A wire network of eight cells at flux 1/6 per square

· · · 1 2
3 3 4 5 6
7 3 8 · ·

Equal digits mark the unit squares of one cell, and thin wires follow the cells' outlines. With f = 1/6 flux quanta per square, bound the lowest eigenvalue λ of (−i d/ds − a)², where a is the vector potential along a wire and junctions are Kirchhoff. In a superconductor, λ sets the Little–Parks shift of Tc.

Bounds are rounded outwards (lower ones down, upper ones up). Percentages come from the printed bounds.

From the picture's lower left corner, the junctions are at A(4, 3), B(2, 2), C(3, 2), D(4, 2), E(5, 2), F(0, 1), G(2, 1), H(3, 1), I(4, 1), J(1, 0), K(2, 0). A ring of length P whose flux is δ from an integer costs at least (2πδ/P)². Share out each wire's kinetic energy among rings:

cells enclosed | wires | P | flux | level | share | share×level ≥
3 | BF BG FJ GK JK | 8 | 1/2 | π²/64 | 1/5 | 0.0308
4 | BC BG CH GH | 4 | 1/6 | π²/144 | 3/10 | 0.0205
7 | FJ FJ′ | 4 | 1/6 | π²/144 | 1/2 | 0.0342
8 | GH GK HK | 4 | 1/6 | π²/144 | 2/5 | 0.0274
1, 2 | AC AE CD DE | 6 | 1/3 | π²/81 | 1/10 | 0.0121
1, 5 | AC AD CH DI HI | 6 | 1/3 | π²/81 | 1/10 | 0.0121
2, 6 | AD AE DI EI | 6 | 1/3 | π²/81 | 1/5 | 0.0243
3, 7 | BF BG FJ′ GK JK | 8 | 2/3 | π²/144 | 3/10 | 0.0205
1, 2, 6 | AC AE CD DI EI | 8 | 1/2 | π²/64 | 1/10 | 0.0154
1, 5, 6 | AC AD CH DE EI HI | 8 | 1/2 | π²/64 | 1/5 | 0.0308
4, 5, 6 | BC BG CD DE EI GH HI | 8 | 1/2 | π²/64 | 1/10 | 0.0154
4, 5, 8 | BC BG CD DI GK HI HK | 8 | 1/2 | π²/64 | 1/10 | 0.0154
1, 2, 3, 4, 5, 6, 8 | AC AE BC BF EI FJ HI HK JK | 16 | 3/2 | π²/256 | 3/10 | 0.0115
1, 2, 3, 4, 5, 7, 8 | AC AE BC BF DE DI FJ′ HI HK JK | 16 | 3/2 | π²/256 | 1/10 | 0.0038
2, 3, 4, 5, 6, 7, 8 | AD AE BC BF CD EI FJ′ HI HK JK | 16 | 3/2 | π²/256 | 1/10 | 0.0038

No wire's shares may exceed 1 in all, and each wire collects share×level from every ring through it. The phase θ is for later.

wire | cells beside it | ℓ | θ = 2πf∫x dy | share used | cost per probability
AC | 1 | 2 | −π | 9/10 | 0.0121 + 0.0121 + 0.0154 + 0.0308 + 0.0115 + 0.0038 = 0.0857
AD | 1, 2 | 1 | −4π/3 | 3/5 | 0.0121 + 0.0243 + 0.0308 + 0.0038 = 0.0710
AE | 2 | 2 | −5π/3 | 9/10 | 0.0121 + 0.0243 + 0.0154 + 0.0115 + 0.0038 + 0.0038 = 0.0709
BC | 4 | 1 | 0 | 1 | 0.0205 + 0.0154 + 0.0154 + 0.0115 + 0.0038 + 0.0038 = 0.0704
BF | 3 | 3 | 0 | 1 | 0.0308 + 0.0205 + 0.0115 + 0.0038 + 0.0038 = 0.0704
BG | 3, 4 | 1 | −2π/3 | 1 | 0.0308 + 0.0205 + 0.0205 + 0.0154 + 0.0154 = 0.1026
CD | 1, 5 | 1 | 0 | 1/2 | 0.0121 + 0.0154 + 0.0154 + 0.0154 + 0.0038 = 0.0621
CH | 4, 5 | 1 | −π | 3/5 | 0.0205 + 0.0121 + 0.0308 = 0.0634
DE | 2, 6 | 1 | 0 | 1/2 | 0.0121 + 0.0308 + 0.0154 + 0.0038 = 0.0621
DI | 5, 6 | 1 | −4π/3 | 3/5 | 0.0121 + 0.0243 + 0.0154 + 0.0154 + 0.0038 = 0.0710
EI | 6 | 2 | −5π/3 | 1 | 0.0243 + 0.0154 + 0.0308 + 0.0154 + 0.0115 + 0.0038 = 0.1012
FJ | 3, 7 | 2 | −π/3 | 1 | 0.0308 + 0.0342 + 0.0115 = 0.0765
FJ′ | 7 | 2 | 0 | 1 | 0.0342 + 0.0205 + 0.0038 + 0.0038 = 0.0623
GH | 4, 8 | 1 | 0 | 4/5 | 0.0205 + 0.0274 + 0.0154 = 0.0633
GK | 3, 8 | 1 | −2π/3 | 1 | 0.0308 + 0.0274 + 0.0205 + 0.0154 = 0.0941
HI | 5 | 1 | 0 | 1 | 0.0121 + 0.0308 + 0.0154 + 0.0154 + 0.0115 + 0.0038 + 0.0038 = 0.0928
HK | 8 | 2 | −π | 1 | 0.0274 + 0.0154 + 0.0115 + 0.0038 + 0.0038 = 0.0619
JK | 3 | 1 | 0 | 1 | 0.0308 + 0.0205 + 0.0115 + 0.0038 + 0.0038 = 0.0704

The cheapest wire bounds the whole, so λ ≥ 0.0619, set by HK. From above, London's trial state has constant modulus. If its phase winds (0, 0, 1, 0, 0, 0, 0, 0) times around the cells, its loop currents 2πj obey Kirchhoff's equations, with lengths as resistances and winding − flux as the source:

4j₁ − j₂ − j₅ = −1/6
−j₁ + 4j₂ − j₆ = −1/6
8j₃ − j₄ − 2j₇ − j₈ = 1 − 1/2
−j₃ + 4j₄ − j₅ − j₈ = −1/6
−j₁ − j₄ + 4j₅ − j₆ = −1/6
−j₂ − j₅ + 4j₆ = −1/6
−2j₃ + 4j₇ = −1/6
−j₃ − j₄ + 4j₈ = −1/6

Thus j ≈ (−0.0891, −0.0862, 0.0428, −0.0689, −0.1034, −0.0891, −0.0203, −0.0482), and Σj×(right side) ≈ 0.1056. Times 4π², over the total length 26, this gives λ ≤ 0.1604. The windings (0, 0, 0, 0, 0, 0, 0, 0) give the next-lowest value, 0.2715.

Solving on each wire gives an exact count. The levels below k² number Σ⌊kℓ/π⌋ plus the negative pivots of the Hermitian matrix with diagonal Σ cot kℓ and off-diagonals −Σexp(iθ)/sin kℓ.

Here every kℓ is below π, so only the pivots count.

k | pivots, A to K | count
0.3661 | 4.83, 5.73, 7.11, 7.28, 2.84, 2.46, 5.92, 5.64, 2.36, 1.90, 0.0034 | 0
0.3662 | 4.83, 5.73, 7.11, 7.27, 2.84, 2.46, 5.92, 5.64, 2.36, 1.90, −0.0010 | 1

The count gives 0.134029 ≤ λ ≤ 0.134103. The rings reach 46% of that upper bound, and London's exceeds it by 20%.

The three methods at this and other fields:

flux f | rings' bound, best shares | λ | London's bound | windings
1/16 | 0.0214 | 0.0375 to 0.0376 | 0.0382 | (0, 0, 0, 0, 0, 0, 0, 0)
1/8 | 0.0695 | 0.121 to 0.122 | 0.130 | (0, 0, 1, 0, 0, 0, 0, 0)
1/6 | 0.0646 | 0.134029 to 0.134103 | 0.161 | (0, 0, 1, 0, 0, 0, 0, 0)
3/16 | 0.0713 | 0.138 to 0.139 | 0.189 | (0, 0, 1, 0, 0, 0, 0, 0)
1/4 | 0.0779 | 0.163 to 0.164 | 0.310 | (0, 0, 1, 0, 1, 0, 0, 0)
3/8 | 0.122 | 0.282 to 0.283 | 0.490 | (0, 1, 1, 1, 0, 0, 0, 0)
1/2 | 0.138 | 0.311 to 0.312 | 0.494 | (0, 1, 1, 0, 1, 0, 1, 1)